The transverse-field Ising model on a triangulated polyhedron with 11 vertices, at Γ = 2

With Pauli matrices on 11 sites, H = C − Γ Σ Xᵢ and C = Σ J ZᵢZⱼ over 27 bonds:
J = 2 on 1–2, 1–3, 1–11, 3–5, 3–9, 4–5, 4–9, 6–11
J = 1 on 1–9, 2–3, 3–4, 4–8, 5–8, 7–8, 7–10, 7–11, 8–10, 9–10
J = −1 on 2–6, 2–11, 3–6, 5–6, 6–7, 6–8, 8–9, 9–11, 10–11
Bound the lowest energy E₀.

Bounds are rounded outwards (lower ones down, upper ones up), and the values g(b) are rounded down before they are summed. Errors come from the printed bounds.

C is least, −19, in 2 configurations, such as {1,5…9} down, which frustrates 1–9, 2–3, 2–6, 3–4, 3–6, 5–8, 7–8, 9–11. So −19 − 11×2 = −41 ≤ E₀ ≤ −22, the energy with every X = 1. Give each site half of its bonds' energy, of size at most ½Σ|J|. Xᵢ anticommutes with that, so E₀ ≥ −2×√(2² + 2²) − √(2² + 2.5²) − 3×√(2² + 3²) − 2×√(2² + 3.5²) − 2×√(2² + 4²) − √(2² + 4.5²) ≥ −41.607. That ignores frustration. Sharing out only 0.4C, and bounding the rest by C's minimum, E₀ ≥ −0.6×19 − 2×√(2² + 0.8²) − √(2² + 1²) − 3×√(2² + 1.2²) − 2×√(2² + 1.4²) − 2×√(2² + 1.6²) − √(2² + 1.8²) ≥ −37.638.

No off-diagonal element is positive, so E₀ ≥ min Hψ/ψ over configurations, for any ψ > 0 (Barta). Take ψ = r^(C/2) with r = 0.834. If flipping site i raises C by 2bᵢ, then Hψ/ψ = Σ g(bᵢ) with g(b) = −b/2 − 2×0.834ᵇ, which is at least −4.891 at b = 9, −4.469 at 8, −4.062 at 7, −3.674 at 6, −3.307 at 5, −2.968 at 4, −2.661 at 3, −2.392 at 2, −2.168 at 1, −2 at 0, −1.899 at −1, −1.876 at −2, −1.948 at −3, −2.134 at −4, −2.457 at −5, −2.944 at −6, −3.627 at −7, −4.545 at −8, −5.746 at −9. The worst configuration at 8 of the 23 values of C:
C | configurations | down spins of the worst | Hψ/ψ
−19 | 2 | {1,5…9} | g(6) + g(5) + 4g(4) + 2g(3) + 2g(2) + g(1) ≥ −31.127
−17 | 8 | {1,3,4,6,7} | g(8) + g(6) + 2g(4) + 3g(3) + g(2) + g(1) + 2g(0) ≥ −30.622
−15 | 16 | {1,3,4,7,10} | g(8) + g(5) + 3g(4) + g(3) + g(2) + g(1) + 2g(0) + g(−1) ≥ −29.8
−5 | 174 | {1,3…8,10} | 2g(6) + g(5) + 2g(3) + g(0) + g(−1) + 2g(−2) + 2g(−4) ≥ −27.896
3 | 186 | {4,6,7} | g(6) + 2g(4) + 3g(0) + g(−1) + g(−2) + g(−3) + 2g(−7) ≥ −28.587
11 | 76 | {6,7,8} | g(4) + 3g(2) + g(1) + g(−3) + 2g(−4) + g(−6) + g(−7) + g(−9) ≥ −30.845
15 | 28 | {6,7} | 2g(4) + g(0) + g(−1) + g(−2) + g(−3) + g(−4) + 2g(−6) + g(−7) + g(−9) ≥ −31.054
27 | 2 | {1…5,7,8,9,10} | 2g(−2) + g(−3) + 2g(−4) + g(−5) + 3g(−6) + g(−7) + g(−9) ≥ −30.63
The other 15 values of C give at least −30.644, so Barta's bound is E₀ ≥ −31.127.

The eigenvector certifies −27.59969 ≤ E₀ ≤ −27.59968. It has mean X ≈ 0.77, and weight ≈ 0.058 on the 2 minima of C. Optimized Barta and Rayleigh bounds, with sizes counted after symmetry, and errors from that upper end relative to the 5.59968 that it gains below −22:
  log ψ ∝ C (1 parameter): −31.112 (63%) and −27.322 (5.0%)
  a weight per bond (27 parameters, 0.1 s): −29.073 (26%) and −27.487 (2.0%)
  + ZᵢZⱼ at distance 2 (55 parameters, 0.6 s): −28.193 (11%) and −27.585 (0.26%)
  + any function of each bᵢ (99 parameters, 3 s): −27.814 (3.8%) and −27.5968 (0.051%)
Minimizing ⟨H⟩ subject only to ⟨O†O⟩ ≥ 0 needs no enumeration. It gives −28.410 (14%; 176 moments) with O spanned by 1 and single Paulis and −28.410 (14%; 623 moments, 0.2 s) with bond ZZ too.

The two simple lower bounds at other fields, each retuned, with wC shared out among the sites and the rest bounded by C's minimum:
Γ | w | anticommutation ≥ | r | Barta ≥ | E₀ ≤
0.25 | 0.05 | −21.33 | 0.631 | −19.69 | −19.12
1 | 0.2 | −28.32 | 0.7614 | −23.60 | −20.98
3 | 0.6 | −46.96 | 0.8731 | −40.02 | −36.86
10 | 1 | −115.73 | 0.9536 | −112.58 | −111.22